Is Seidl's plan optimal for four particles with a Gaussian repulsion?

On a continuous line, the unit cells from x = 0 to 12 have constant densities ρ = A 0.2, B 0.15, C 0.2, D 0.4, E 0.55, F 0.55, G 0.45, H 0.25, J 0.15, K 0.2, L 0.35, M 0.55. Pairs at distance d repel with w = exp(−d²/9). V is the least mean repulsion of any plan, a joint distribution of the 4 positions with density ρ.

Bounds on V are rounded outwards (lower ones down, upper ones up), and percentages come from the printed numbers. Numbers after “at least” are rounded down, and those after “within” up, as is the constant κ.

With ∫xρ = 25.7 and ∫x²ρ ≈ 207.933, the mean d² of a pair is at most (2/3)(207.933 − 660.49/4) ≈ 28.54, which would need a fixed centre of mass. As w is falling and convex in d², V ≥ 0.251.

The running totals of ρ are 0.2, 0.35, 0.55, 0.95, 1.5, 2.05, 2.5, 2.75, 2.9, 3.1, 3.45, 4. Seidl's plan puts particles where they reach t, t + 1, t + 2 and t + 3, for t uniform in (0, 1), moving linearly through
t | positions | repulsion, at the unrounded positions
0 | 0, 4.09, 5.91, 9.5 | 1.146
0.05 | 0.25, 4.18, 6, 9.75 | 1.139
0.1 | 0.5, 4.27, 6.11, 10 | 1.135
0.2 | 1, 4.45, 6.33, 10.29 | 1.183
0.35 | 2, 4.73, 6.67, 10.71 | 1.366
0.45 | 2.5, 4.91, 6.89, 11 | 1.459
0.5 | 2.75, 5, 7, 11.09 | 1.518
0.55 | 3, 5.09, 7.2, 11.18 | 1.555
0.75 | 3.5, 5.45, 8, 11.55 | 1.511
0.9 | 3.88, 5.73, 9, 11.82 | 1.472
0.95 | 4, 5.82, 9.25, 11.91 | 1.483
1 | 4.09, 5.91, 9.5, 12 | 1.487
Integrating over t gives V ≤ 1.38862. The plan would be optimal if w were convex in d, but w is concave below d ≈ 2.12. The tangent at d = 3.37 stays under w down to 0, and using it on that stretch makes w convex and gives V ≥ 1.29399. The two differ because neighbours come within 1.82.

A plan on cell centres becomes a continuous one, with the same distances, when all particles slide together across their cells. This one gives V ≤ 1.432:
probability | cells | d | repulsion, rounded
0.05 | AEFK | 4, 5, 9, 1, 5, 4 | 0.1690 + 0.0622 + 0.0001 + 0.8948 + 0.0622 + 0.1690 = 1.3573
0.05 | AEGK | 4, 6, 9, 2, 5, 3 | 0.1690 + 0.0183 + 0.0001 + 0.6412 + 0.0622 + 0.3679 = 1.2587
0.1 | AEGL | 4, 6, 10, 2, 6, 4 | 0.1690 + 0.0183 + 1×10⁻⁵ + 0.6412 + 0.0183 + 0.1690 ≈ 1.0158
0.15 | BEGL | 3, 5, 9, 2, 6, 4 | 0.3679 + 0.0622 + 0.0001 + 0.6412 + 0.0183 + 0.1690 = 1.2587
0.1 | CFGL | 3, 4, 8, 1, 5, 4 | 0.3679 + 0.1690 + 0.0008 + 0.8948 + 0.0622 + 0.1690 = 1.6637
0.05 | CFGM | 3, 4, 9, 1, 6, 5 | 0.3679 + 0.1690 + 0.0001 + 0.8948 + 0.0183 + 0.0622 = 1.5123
0.05 | CFHM | 3, 5, 9, 2, 6, 4 | 0.3679 + 0.0622 + 0.0001 + 0.6412 + 0.0183 + 0.1690 = 1.2587
0.1 | DEHM | 1, 4, 8, 3, 7, 4 | 0.8948 + 0.1690 + 0.0008 + 0.3679 + 0.0043 + 0.1690 = 1.6058
0.1 | DFHM | 2, 4, 8, 2, 6, 4 | 0.6412 + 0.1690 + 0.0008 + 0.6412 + 0.0183 + 0.1690 = 1.6395
0.1 | DFJM | 2, 5, 8, 3, 6, 3 | 0.6412 + 0.0622 + 0.0008 + 0.3679 + 0.0183 + 0.3679 = 1.4583
0.1 | DFKM | 2, 6, 8, 4, 6, 2 | 0.6412 + 0.0183 + 0.0008 + 0.1690 + 0.0183 + 0.6412 = 1.4888
0.05 | EEJM | 0, 4, 7, 4, 7, 3 | 1.0000 + 0.1690 + 0.0043 + 0.1690 + 0.0043 + 0.3679 = 1.7145

For a lower bound, take any plan and round each coordinate up or down at random, independently and without bias, to a mesh of spacing h. That adds a variance of h²/6 on average, so if w″ ≤ κ the repulsion rises by at most κh²/6 for each pair, or κh² in all. Here w″ peaks at d² = 13.5, and κ = 0.0992 suffices. Whatever the plan, each cell's weight goes equally to its ends, giving node occupations m. So for any potential u on the nodes, the rounded plan costs at least the mesh bound, Σmu + min(repulsion − Σu), minimized over all their configurations. For h = 1, with an optimal u rounded:
x = 0, 1, 2, 3, 4, 5, 6, 7, 8, 9, 10, 11, 12: m = 0.1, 0.175, 0.175, 0.3, 0.475, 0.55, 0.5, 0.35, 0.2, 0.175, 0.275, 0.45, 0.275; u = 0, 0.243, 0.486, 0.867, 1.221, 1.32, 1.334, 1.216, 1.035, 0.879, 0.636, 0.413, 0.2
Rounded down, Σmu is 3.5628 and the minimum is −2.1774, with particles at 3, 6, 8 and 12.

Finer meshes, with upper bounds from sliding plans across cells of side h (the best of which stands for V in gap/V), give
h | nodes | mesh bound | κh², rounded up | V ≥ | V ≤ | gap/V | time
1 | 13 | 1.385 | 0.100 | 1.285 | 1.432 | 11% | 0.02 s
1/2 | 25 | 1.389 | 0.025 | 1.364 | 1.398 | 2.4% | 0.05 s
1/4 | 49 | 1.3884 | 0.0062 | 1.3822 | 1.3907 | 0.61% | 0.3 s
1/8 | 97 | 1.38821 | 0.00155 | 1.38666 | 1.38882 | 0.16% | 2 s

The best of these bounds are 1.38666 ≤ V ≤ 1.38862, so Seidl's plan is within 0.15%, but not proved optimal. Changing the range in w = exp(−d²/s), and taking the better of the mesh h = 1/8 and the bounds from Seidl's plan:
s | V ≥ | V ≤ | Seidl's plan | which is
1 | 0.02755 | 0.02756 | 0.02756 | optimal, as the tangent at d = 1.13 leaves w unchanged at all its distances
4 | 0.5884 | 0.5916 | 0.5916 | within 0.55%, but not proved optimal
25 | 2.7848 | 2.7859 | 2.8365 | too high by at least 1.8%
81 | 4.4273 | 4.4280 | 4.4914 | too high by at least 1.4%